Building the Kantorovich potential of three electrons on 7 sites of a face-centred cubic lattice

A finite lattice model has three electrons, at most one per site. With coordinates in units of 1/√2, the sites are A (0,0,0), B (2,0,0), C (1,1,0), D (0,1,1), E (2,0,2), F (1,1,2), G (2,1,3). The softened Coulomb pair energy 180/(r + 1) is rounded to w = 90, 75, 66, 60, 56, 49 at squared distances r² = 1, 2, 3, 4, 5, 7. The mean occupations are ρ = A 0.5, B 0.4, C 0.9, D 0.4, E 0.3, F 0.3, G 0.2. A plan is a mixture of configurations (lists of occupied sites) with these means, and V is the least mean repulsion of any plan. No quantum state with these occupations has less.

The pair energies are
   B  C  D  E  F  G
A 75 90 90 60 66 49
B    90 66 75 66 56
C       90 66 75 56
D          66 90 60
E             90 90
F                90

Given any potential u on the sites, call a configuration's repulsion minus its sum of u its net energy. If c is the lowest of the 35 net energies, averaging gives V ≥ c + Σ u_i ρ_i. Start from the potential of ρ less the one unit of charge nearest the site (its own first), rounded: u = A 150, B 144, C 162, D 157, E 131, F 145, G 109. The lowest is ABF, with c = 207 − 150 − 144 − 145 = −232, so V ≥ −232 + 445.8 = 213.8.

If every lowest configuration has at most k electrons in a set S, but ρ(S) > k, raising u on S by δ gains δ(ρ(S) − k), until a fuller configuration ties. Each step scans many sets for an S with a large gain. It lists the configurations that are lowest, then one that ties with them soonest and its present net energy.
1. S = C has ρ = 0.9 but gets none from ABF. CDE has 1 there, at 222 − 162 − 157 − 131 = −228, so δ = 4. Now u = (150, 144, 166, 157, 131, 145, 109), c = −232, V ≥ 217.4.
2. S = BC has ρ = 1.3 but gets 1 from ABF, CDE. BCF has 2 there, at 231 − 144 − 166 − 145 = −224, so δ = 8. Now u = (150, 152, 174, 157, 131, 145, 109), c = −240, V ≥ 219.8.
3. S = ABCDG has ρ = 2.4 but gets 2 from ABF, BCF, CDE. ACG has 3 there, at 195 − 150 − 174 − 109 = −238, so δ = 2. Now u = (152, 154, 176, 159, 131, 145, 111), c = −244, V ≥ 220.6.
4. S = ABCD has ρ = 2.2 but gets 2 from ABF, ACG, BCF, CDE. BCD has 3 there, at 246 − 154 − 176 − 159 = −243, so δ = 1. Now u = (153, 155, 177, 160, 131, 145, 111), c = −246, V ≥ 220.8.
5. S = ACDF has ρ = 2.1 but gets 2 from ABF, ACG, BCD, BCF, CDE. ACF has 3 there, at 231 − 153 − 177 − 145 = −244, so δ = 2. Now u = (155, 155, 179, 162, 131, 147, 111), c = −250, V ≥ 221.
6. S = ABCE has ρ = 2.1 but gets 2 from ABF, ACF, ACG, BCD, BCF, CDE. ACE has 3 there, at 216 − 155 − 179 − 131 = −249, so δ = 1. Now u = (156, 156, 180, 162, 132, 147, 111), c = −252, V ≥ 221.1.

The lowest configurations can now be mixed into ρ, and such a plan attains the bound:
probability | configuration | repulsion | sum of u
0.2 | ACG | 90 + 49 + 56 = 195 | 447
0.2 | BCD | 90 + 66 + 90 = 246 | 498
0.2 | CDE | 90 + 66 + 66 = 222 | 474
0.1 | ABF | 75 + 66 + 66 = 207 | 459
0.1 | ACE | 90 + 60 + 66 = 216 | 468
0.1 | ACF | 90 + 66 + 75 = 231 | 483
0.1 | BCF | 90 + 66 + 75 = 231 | 483
Hence V = 0.2·195 + 0.2·246 + 0.2·222 + 0.1·207 + 0.1·216 + 0.1·231 + 0.1·231 = 221.1, which is 63.53 below the mean field, Σ_{i<j} w_ij ρ_i ρ_j = 284.63. Relative to that 63.53, the gap was 11% initially, 5.8% after step 1, 0.79% after step 3 and 0.16% after step 5.

Since c doesn't depend on ρ, the same u is a tangent bound for every other density:
charge moved | tangent bound | exact | an optimal plan
0.1 from A to G | 221.1 − 0.1·45 = 216.6 | 216.6 | 0.3 ACG + 0.3 CDE + 0.2 BCF + 0.1 ABF + 0.1 BCD
0.2 from A to F | 221.1 − 0.2·9 = 219.3 | 219.8 | 0.3 BCF + 0.3 CDE + 0.1 ABF + 0.1 ACF + 0.1 ACG + 0.1 CDG
0.3 from B to G | 221.1 − 0.3·45 = 207.6 | 211 | 0.3 ACG + 0.2 CDE + 0.2 CDG + 0.1 ABF + 0.1 ACF + 0.1 CEF
0.6 from C to B | 221.1 − 0.6·24 = 206.7 | 211.8 | 0.3 ABF + 0.2 ABG + 0.2 BCD + 0.2 BDE + 0.1 BCE